Casimir inequalities for the spin-(1, 3/2, 3/2, 1) Heisenberg tetramerized chain

Each cell n ∈ ℤ has spins aₙ, bₙ, cₙ and dₙ of lengths 1, 3/2, 3/2 and 1 (ħ = 1), and

H = Σₙ [2 (aₙ·bₙ + bₙ·cₙ + cₙ·dₙ) + dₙ·aₙ₊₁].

Bound the ground-state energy per cell, e, in exact rationals by adding angular momenta.

Bounds and percentage ranges are rounded outwards (lower ends down, upper ends up). The gap and percentages come from the printed bounds.

Averaged over n, let x = ⟨aₙ·bₙ + cₙ·dₙ⟩/2, y = ⟨bₙ·cₙ⟩ and z = ⟨dₙ·aₙ₊₁⟩, so that e = 4x + 2y + z. A block here is two groups of spins, with one coupling inside each and one between them. The pairs in a group of total length A add up to [A(A + 1) − Σs(s + 1)]/2, and groups of lengths A ≥ B have a scalar product in [−B(A + 1), AB]. A block's lowest level, averaged over its images under the lattice's symmetries, is a linear inequality on the means, and a linear program combines these.

Single bonds give x ≥ −5/2, y ≥ −15/4 and z ≥ −2, so e ≥ −10 − 15/2 − 2 = −39/2 = −19.5.

Blocks of three spins:
- b₁·(a₁ + c₁) ≥ −3/2×(5/2 + 1), so x + y ≥ −21/4 (the last optimum had −25/4).
- d₁·(c₁ + a₂) ≥ −1×(5/2 + 1), so x + z ≥ −7/2 (was −9/2).
Then e = x + 2(x + y) + (x + z) ≥ −5/2 − 21/2 − 7/2 = −33/2 = −16.5. An optimal point is x = −5/2, y = −11/4, z = −1. Such blocks of four, five or six gain nothing in x, y and z alone.

All two-group blocks of up to six among seven consecutive spins (ordered a₁, b₁, c₁, d₁, a₂, …), with 15 unknowns, stay at −33/2.

From above, take products of blocks in which two groups at full length are coupled to their least total spin. The projection theorem gives the moments, and a bond between blocks has their product. Periods of 1 and 2 cells were searched.
- Single spins, repeated every cell: point a₁, c₁ up and b₁, d₁ down. Then x = −3/2, y = −9/4 and z = −1, so e ≤ −23/2 = −11.5.
- Pairs: nothing lower was found.
- Up to five spins, repeated every cell: couple a₁ + c₁ (spin 5/2) with b₁ + d₁ (spin 5/2) to a singlet, so that, for example, ⟨a₁·d₁⟩ = −7/5, ⟨b₁·c₁⟩ = −63/20 and ⟨a₁·b₁⟩ = −21/10. Then x = −21/10, y = −63/20 and z = 0, so e ≤ −147/10 = −14.7.

Numerically, weighted clusters of 7 spins certify e ≥ −15.526 (0.08 s for the best cluster tried), and a matrix-product state of bond dimension 32 certifies e ≤ −15.367 (0.8 s). The gap between the rational bounds −33/2 and −147/10 is 1.80, about 12% of |e| ≈ 15.367. By the numerical bounds, the rational lower bound's own error is 54 to 63% of that gap.

The matrix-product state has x = −2.203, y = −2.887 and z = −0.781 (uncertified). Its excess over −33/2 is the sum of each inequality's slack times its multiplier:

inequality | slack | multiplier | product
x ≥ −5/2 | 0.297 | 1 | 0.297
x + y ≥ −21/4 | 0.160 | 2 | 0.320
x + z ≥ −7/2 | 0.516 | 1 | 0.516

These products, from the rounded means, add up to 1.133.

With coupling J on the z bonds, e = 4x + 2y + Jz. The inequalities above give:

J | optimal x, y, z | e ≥
0 to 2 | −5/2, −11/4, −1 | −31/2 − J
2 to 8 | −3/2, −15/4, −2 | −27/2 − 2J